The number of promoted electrons in triplet difluorocarbene from energy bounds alone

Difluorocarbene, CF₂, lies in the yz plane, with z pointing from C along the bisector of its two equal bonds. It has C–F = 1.31 Å and ∠FCF = 120°. Ĥ is the Coulomb Hamiltonian of 18 electrons (6 more are frozen) in 11 orbitals: 3a₁² 2b₂² 4a₁² 3b₂² 1b₁² 5a₁² 1a₂² 4b₂² 6a₁¹ 2b₁¹ of Hartree–Fock (ROHF) in cc-pVDZ, and the lowest of the 2 virtual combinations closest to the STO-3G space. Its rounded integrals define a finite-basis problem, not the continuum one. Energies are in mEh, with totals counted from E(ROHF) = −236.618 Eh. The spin-averaged Fock levels are 3a₁ −1699 (82% on F), 2b₂ −1651 (87% on F), 4a₁ −912 (77% on F), 3b₂ −796 (82% on F), 1b₁ −753 (88% on F), 5a₁ −747 (91% on F), 1a₂ −695 (100% on F), 4b₂ −672 (100% on F), 6a₁ −248 (86% on C), 2b₁ −82 (88% on C) and 7a₁ 512 (64% on C). Percentages are uncertified weights of orbitals on sets of like atoms and, below, of vectors in excitations i → a of the ROHF determinant (only the largest are listed).

ψ is the lowest of 369 ³B₁ states (in C₂v), and A is the number of promoted electrons, the total occupation of the orbitals that ROHF leaves empty. Operators are projected on these states. Enclose ⟨A⟩ in ψ from the concavity of the lowest energy of Ĥ + λA, using a sharp floor under the second level and these trial states, found anew at each λ in fixed orbitals: Ritz vectors in the Hartree–Fock determinant's Krylov spaces. Bounds are rounded outwards. Widths are taken from the printed bounds; other table entries, intermediate steps and diagnostics use unrounded values.

As exceptions, the worked example's bounds on ⟨A⟩, its δ, each λ* and ratios quoted in the text come from the printed numbers. The Ritz bound U is rounded up, and Temple's L down.

The ROHF value is 0. A's spectrum lies between A₋ = 0 and A₊ = 2. With ψ as a trial state, the lowest ³B₁ level of Ĥ + λA obeys E₀(λ) ≤ E₀(0) + λ⟨A⟩. So ⟨A⟩ is enclosed by a Ritz bound U ≥ E₀(0) and Temple's L = E − σ²/(β − E) ≤ E₀(±λ), where E and σ are a trial state's mean energy and spread. β is the second level (at λ = 0, 86% 5a₁ → 6a₁) rounded down, and is proved by an untimed Cholesky factorization after lifting the lowest state. λ is in mEh.

Krylov 6 (6 functions) has U = −26.939. At λ = 100, L = −25.0762 − 10.538²/(411 + 25.0762) ≈ −25.331, so ⟨A⟩ ≥ (−25.331 + 26.939)/100 ≈ 0.0160. At λ = −100, L = −29.1574 − 10.506²/(379 + 29.1574) ≈ −29.428, so ⟨A⟩ ≤ (−26.939 + 29.428)/100 ≈ 0.0249.
λ | E | σ | β | L | ⟨A⟩
−500 | −45.660 | 23.4 | 9 | −55.662 | ≤ 0.0575
−200 | −31.855 | 11.2 | 308 | −32.222 | ≤ 0.0265
−100 | −29.157 | 10.5 | 379 | −29.428 | ≤ 0.0249
−50 | −27.997 | 10.4 | 393 | −28.255 | ≤ 0.0264
−20 | −27.351 | 10.4 | 398 | −27.605 | ≤ 0.0333
0 | −26.939 | 10.4 | 401 | −27.192 | –
20 | −26.541 | 10.4 | 404 | −26.793 | ≥ 0.0073
50 | −25.969 | 10.4 | 407 | −26.221 | ≥ 0.0143
100 | −25.076 | 10.5 | 411 | −25.331 | ≥ 0.0160
200 | −23.485 | 10.8 | 418 | −23.750 | ≥ 0.0159
500 | −19.835 | 11.5 | 432 | −20.126 | ≥ 0.0136

Summed over excited states, the uncertified curvature −E₀″(0) is χ = 2×0.0311²/784 (66% 5a₁ → 7a₁) + 2×0.0373²/1017 (50% 4a₁ → 7a₁) + 2×0.0780²/2216 (28% 4a₁² → 7a₁²) + 2×0.0474²/2227 (14% 3b₂ 5a₁ 4b₂ → 6a₁ 7a₁²) + … ≈ 3.53×10⁻⁵. If the uncertainty δ = U − L(0) = 0.253 and χ stayed constant, ±λ would give a width of 2δ/λ + χλ, which is least, 0.0085, at λ* = √(0.506/(3.53×10⁻⁵)) ≈ 120. Of the actual 0.0089, rounding aside, about 42% comes from the errors of L, 41% from curvature and the rest from the error of U.

For each trial space, trying round λ in a range set by λ*, the excitation gap and A's spread, and with the width in units of 0.0202, the distance from ROHF's 0 to the uncertified true 0.0202:
trial | dimension | ms each | δ | λ* | best λ tried | lower | upper | width
ROHF | 1 | <0.1 | 140 | 2800 | 5000, −200 | A₋ | 0.90 | 45
Krylov 2 | 2 | 0.2 | 18 | 1000 | 5000, −200 | 0.00 | 0.16 | 7.9
Krylov 4 | 4 | 0.4 | 2.0 | 340 | 500, −200 | 0.011 | 0.042 | 1.5
Krylov 6 | 6 | 0.6 | 0.25 | 120 | ±100 | 0.0160 | 0.0249 | 0.44
Krylov 8 | 8 | 0.7 | 0.059 | 58 | ±50 | 0.0182 | 0.0224 | 0.21
Krylov 12 | 12 | 1 | 0.0012 | 8.2 | ±10 | 0.01994 | 0.02055 | 0.030

From Krylov 6 to Krylov 12, δ shrinks 210-fold and the width 15-fold. The largest changes of occupation from ROHF are 4a₁ −0.008, 3b₂ −0.005, 4b₂ −0.004, 2b₁ +0.004 and 7a₁ +0.020 (uncertified).

Varying ∠FCF, with new orbitals but λ kept near its best value above, Krylov 12 gives:
∠FCF | ROHF value | β − U | δ | λ | lower | upper
120° | 0 | 428 | 0.0012 | ±10 | 0.01994 | 0.02055
140° | 0 | 375 | 0.00088 | ±5 | 0.02504 | 0.02566
160° | 0 | 212 | 0.0016 | ±5 | 0.0319 | 0.0330

So ⟨A⟩ rises at each step from 120° to 160°.